Free energy of the spin-½ transverse-field Ising ferromagnet on the Shastry–Sutherland lattice with two types of bond at T = 3

The infinite Shastry–Sutherland lattice has sites A, B, C and D in each cell (x,y). With a bare letter meaning cell 0, the bonds of type 1 are the translates of A–B, A–B(−1,0), A–C, A–C(0,−1), B–D, B–D(0,−1), C–D and C–D(−1,0); those of type 2 are the translates of A–D(−1,−1) and B–C. Each site has Pauli matrices X, Y, Z, and H is the sum of −XᵢXⱼ over bonds of type 1, −(1/4) XᵢXⱼ over bonds of type 2 and −Zᵢ over sites. Bound f = −T ln tr e^(−H/T) per site.

Bounds are rounded outwards (lower ones down, upper ones up). Gaps and their scale Δ come from the printed numbers, and Δ is rounded up.

Cover the lattice with copies of a tile of N sites. The product of their Gibbs states gives Nf ≤ −T ln tr e^(−H_tile/T) + ⟨cut bonds⟩ (Gibbs–Bogoliubov). For a lower bound, put bonds related by H's symmetries in one class, and divide each coupling in the tile by the share of its class that the tiles keep. H is then the mean of that tiling's symmetric images, and as f is concave in H, Nf is at least the scaled tile's free energy.

The tile 1 = A, 2 = B, 3 = C, 4 = D has these levels.
even number of ↓: −5.387, −2.146, −1/4, 0.002, 1/4 (×2), 2.194, 5.087
odd number of ↓: the characteristic polynomial has the factor 256E⁴ + 128E³ − 6144E² − 520E + 4351, and the levels are −5.045, −√65/4, −7/4, −0.892, 0.818, √65/4, 9/4, 4.619
With them unrounded, the trace is e^(1.80) + e^(1.68) + e^(0.72) + e^(0.67) + e^(7/12) + … ≈ 25.09, and the cut bonds average zero, so f ≤ −2.4168. Scaling 1–2, 1–3, 2–3, 2–4, 3–4 by 2 makes the trace e^(3.00) + e^(2.98) + e^(5/6) + e^(0.69) + e^(1/2) + … ≈ 53.20, so f ≥ −2.9806.

These are the bounds from the tiles found to keep the most squared coupling, with times that leave out that search.
N | bonds kept | f ≥ | f ≤ | time
4 | 5 of 10 | −2.9806 | −2.4168 | 0.01 s
8 | 12 of 20 | −2.8487 | −2.4599 | 0.04 s

Now order the sites by y, then x, then letter. Give each a shield, a few earlier sites, and let h be its bonds to earlier sites plus its field. By strong subadditivity, f is at least the mean over sites of ⟨h⟩ − T[S(site and shield) − S(shield)]. Each term alone is at least −T ln λmax(R), where R is e^(−h/T) traced over the site.
A has the earlier neighbours B(−1,0), C(0,−1), D(−1,−1), and R has eigenvalues 2.119 (×4), 2.469 (×2), 2.712 (×2). Its shield then grows by D(−1,0).
B has the earlier neighbours A, D(0,−1), and R has eigenvalues 2.112 (×2), 2.582 (×2). Its shield then grows by C(1,−1), D(−1,0).
C has the earlier neighbours B, A, D(−1,0), and R has eigenvalues 2.119 (×4), 2.469 (×2), 2.712 (×2). Its shield then grows by C(1,−1).
D has the earlier neighbours C, B, and R has eigenvalues 2.112 (×2), 2.582 (×2). Its shield then grows by C(1,−1), D(1,−1).
So −(3/4) ln(2.712 × 2.582 × 2.712 × 2.582) gives f ≥ −2.92. The Markov entropy decomposition instead minimizes that mean over density matrices that agree wherever their images under H's symmetries overlap, with shields grown to k sites. Its gap to the best tiling's f ≤ −2.4599 is given relative to Δ = 0.573, the most that the best lower bound lets f lie below −T ln 2.
k | unknown averages | f ≥ | gap/Δ | time
2 | 80 | −2.7898 | 58% | 0.2 s
3 | 156 | −2.7331 | 48% | 0.2 s
4 | 768 | −2.6523 | 34% | 2 s

These are some uncertified averages in the density matrices that attain those bounds, with a dash where none of them holds the sites.
average | k = 2 | k = 3 | k = 4
⟨XX⟩ on A, B | 0.544 | 0.512 | 0.472
⟨XX⟩ on A, D(−1,−1) | 0.412 | 0.415 | 0.431
⟨Z⟩ on A | 0.236 | 0.245 | 0.255
⟨XX⟩ on B(−1,0), C(0,−1) | 0.945 | 0.395 | 0.412
⟨XX⟩ on A, D(0,−1) | 0.944 | 0.935 | 0.416
⟨XX⟩ on A, C(1,−1) | – | 0.495 | 0.380
⟨XX⟩ on B, D(−1,0) | 0.556 | 0.534 | 0.410
⟨XX⟩ on C, C(1,−1) | – | 0.926 | 0.451

With translations as the only lattice symmetry, k = 3 gives −2.7851. For comparison, the high-temperature series −T ln 2 − (97/64)T⁻¹ − (1/4)T⁻² − (149/2048)T⁻³ is no bound. It is set beside the bounds on f here.
T | k = 3 ≥ | tiles ≤ | series
12 | −8.475 | −8.412 | −8.446
6 | −4.479 | −4.349 | −4.419
3 | −2.734 | −2.459 | −2.615
3/2 | −2.270 | −1.748 | −2.183
3/4 | −2.244 | −1.584 | −3.158